Ground-state bootstrap of a soft mode with three components

On the whole of ℝ³, with ħ = 1, H = ½(p_x² + p_y² + p_z²) + V and
  V = −0.5(x² + y² + z²) + 0.5(x² + y² + z²)² − 0.5(x²y² + x²z² + y²z²).
Bound the ground energy E₀ on both sides.

Bounds, including derived ones, are rounded outwards (lower ones down, upper ones up). Widths and growth factors come from the printed numbers, and keep two significant digits.

Expanded, V = 0.5x⁴ + 0.5x²y² + 0.5x²z² + 0.5y⁴ + 0.5y²z² + 0.5z⁴ − 0.5x² − 0.5y² − 0.5z². The ground state is invariant under z → −z, y → −y, x → −x, (y, z) → (z, y) and (x, y) → (y, x). The partial derivatives of V are
  V_x = 2x³ + xy² + xz² − x
  V_y = x²y + 2y³ + yz² − y
  V_z = x²z + y²z + 2z³ − z
Stationarity, ⟨[H, O]⟩ = 0, gives
  O = xp_x: ⟨p_x²⟩ = 2⟨x⁴⟩ + ⟨x²y²⟩ + ⟨x²z²⟩ − ⟨x²⟩
So E₀ = ⟨ε⟩, with ε = 1.5x⁴ + 1.5x²y² + 1.5x²z² + 1.5y⁴ + 1.5y²z² + 1.5z⁴ − x² − y² − z².

Every state has ⟨O†O⟩ ≥ 0, and the ground state also has ⟨O†[H, O]⟩ ≥ 0, as O cannot lower its energy. For O = ∂_x + W, with a polynomial W, these are ⟨P⟩ ≥ 0 and ⟨N⟩ ≥ 0, where
  P = xV_x + W² − W_x, N = ½V_xx − 2WV_x + 0.5|∇W|², and likewise in the other variables.

From below:
  O = ∂_x + x: P₁ = 2x⁴ + x²y² + x²z² − 1
  O = ∂_y + y: P₂ = x²y² + 2y⁴ + y²z² − 1
  O = ∂_z + z: P₃ = x²z² + y²z² + 2z⁴ − 1
  ε − 0.5P₁ − 0.5P₂ − 0.5P₃ = 0.5x⁴ + 0.5x²y² + 0.5x²z² + 0.5y⁴ + 0.5y²z² + 0.5z⁴ − x² − y² − z² + 1.5
This equals 0.73 + vᵀGv, where the positive pivots of G's Gaussian elimination show that it is a sum of squares:
  v = (z², y², x², 1), G = [0.5, 0.25, 0.25, −0.5; 0.25, 0.5, 0.25, −0.5; 0.25, 0.25, 0.5, −0.5; −0.5, −0.5, −0.5, 0.77], pivots ≈ 0.50, 0.38, 0.33, 0.020
Hence E₀ ≥ 0.73.

From above:
  O = ∂_x + 2x: N₄ = −8x⁴ − 4x²y² − 4x²z² + 7x² + 0.5y² + 0.5z² + 1.5
  O = ∂_y + 2y: N₅ = −4x²y² − 8y⁴ − 4y²z² + 0.5x² + 7y² + 0.5z² + 1.5
  O = ∂_z + 2z: N₆ = −4x²z² − 4y²z² − 8z⁴ + 0.5x² + 0.5y² + 7z² + 1.5
  −ε − 0.23N₄ − 0.23N₅ − 0.23N₆ = 0.34x⁴ + 0.34x²y² + 0.34x²z² + 0.34y⁴ + 0.34y²z² + 0.34z⁴ − 0.84x² − 0.84y² − 0.84z² − 1.035
This equals −1.83 + vᵀGv:
  v = (z², y², x², 1), G = [0.34, 0.17, 0.17, −0.42; 0.17, 0.34, 0.17, −0.42; 0.17, 0.17, 0.34, −0.42; −0.42, −0.42, −0.42, 0.795], pivots ≈ 0.34, 0.26, 0.23, 0.017
Hence E₀ ≤ 1.83.

Give weight 1 to x, y and z and weight 2 to each momentum. Both conditions, for all O up to a total weight, and stationarity, for products of two such O, form a semidefinite program in the moments. Its least and greatest ⟨H⟩ bound E₀, and its duals are checked exactly. The width between the bounds is relative to the zero-point energy, E₀ − min V ≈ 1.42.

constraints | free moments | lower | upper | width | seconds
⟨V⟩ with position moments only | 3 | −0.1876 | none | — | 0.03
weight 2, without ⟨O†[H, O]⟩ ≥ 0 | 3 | 0.74 | none | — | 0.05
weight 2 (13 operators) | 3 | 0.74 | 1.82 | 0.76 | 0.06
weight 3 (32 operators) | 7 | 1.2275 | 1.320 | 0.065 | 0.2
weight 4 (71 operators) | 13 | 1.234120 | 1.2361 | 0.0014 | 0.4
weight 5 (140 operators) | 22 | 1.23416933 | 1.2341727 | 2.4×10⁻⁶ | 0.9
weight 6 (259 operators) | 36 | 1.23416947 | 1.23416951 | 2.8×10⁻⁸ | 2

Trial states give E₀ ≤ 1.2406 (Hartree product) and E₀ ≤ 1.23416948 (24 oscillator states a variable). The bootstrap's upper bound passes the first at weight 4.

With constraints left out at weight 4, each bound's distance from the opposite end of the best interval, [1.23416947, 1.23416948], grows by the factor in brackets:

restriction | lower | upper
momenta appear in no product | 1.217 (×350) | 1.82 (×300)
no O above weight 2 mixes variables | 1.197 (×750) | 1.332 (×51)
no O above weight 2 mixes three variables | 1.234116 (×1.1) | 1.2361 (×1.0)
⟨O†O⟩ only without momenta | 0.76 (×9600) | 1.36 (×65)
⟨O†O⟩ only to weight 3 | 1.2282 (×120) | 1.262 (×14)

The same constraints bound other means. The further columns are uncertified.

mean of | certified at weight 4 | a loose optimum at weight 2, without ⟨O†[H, O]⟩ ≥ 0 | Hartree product state
x² | [0.3809, 0.3827] | 0.5000 | 0.38
x²y² | [0.1370, 0.1387] | 0.25 | 0.14
x⁴ | [0.3903, 0.3918] | 0.2500 | 0.38
p_x² | [0.67598, 0.67658] | 0.50 | 0.68

The loose optimum has ⟨x⁴⟩/⟨x²⟩² = 1.00, as if |x| took a single value, while the true ratio is in [2.664, 2.701]. O = x − 0.07x³ − 0.03xy² − 0.03xz² has zero mean, ⟨O[H, O]⟩ ≤ 0.4085 and ⟨O²⟩ ≥ 0.3141, so E₁ − E₀ ≤ 1.301 (diagonalization gives 1.292). The variance of x is at least 0.38, so the dipole sum rule makes its polarizability at least 4 × 0.38² ≥ 0.577.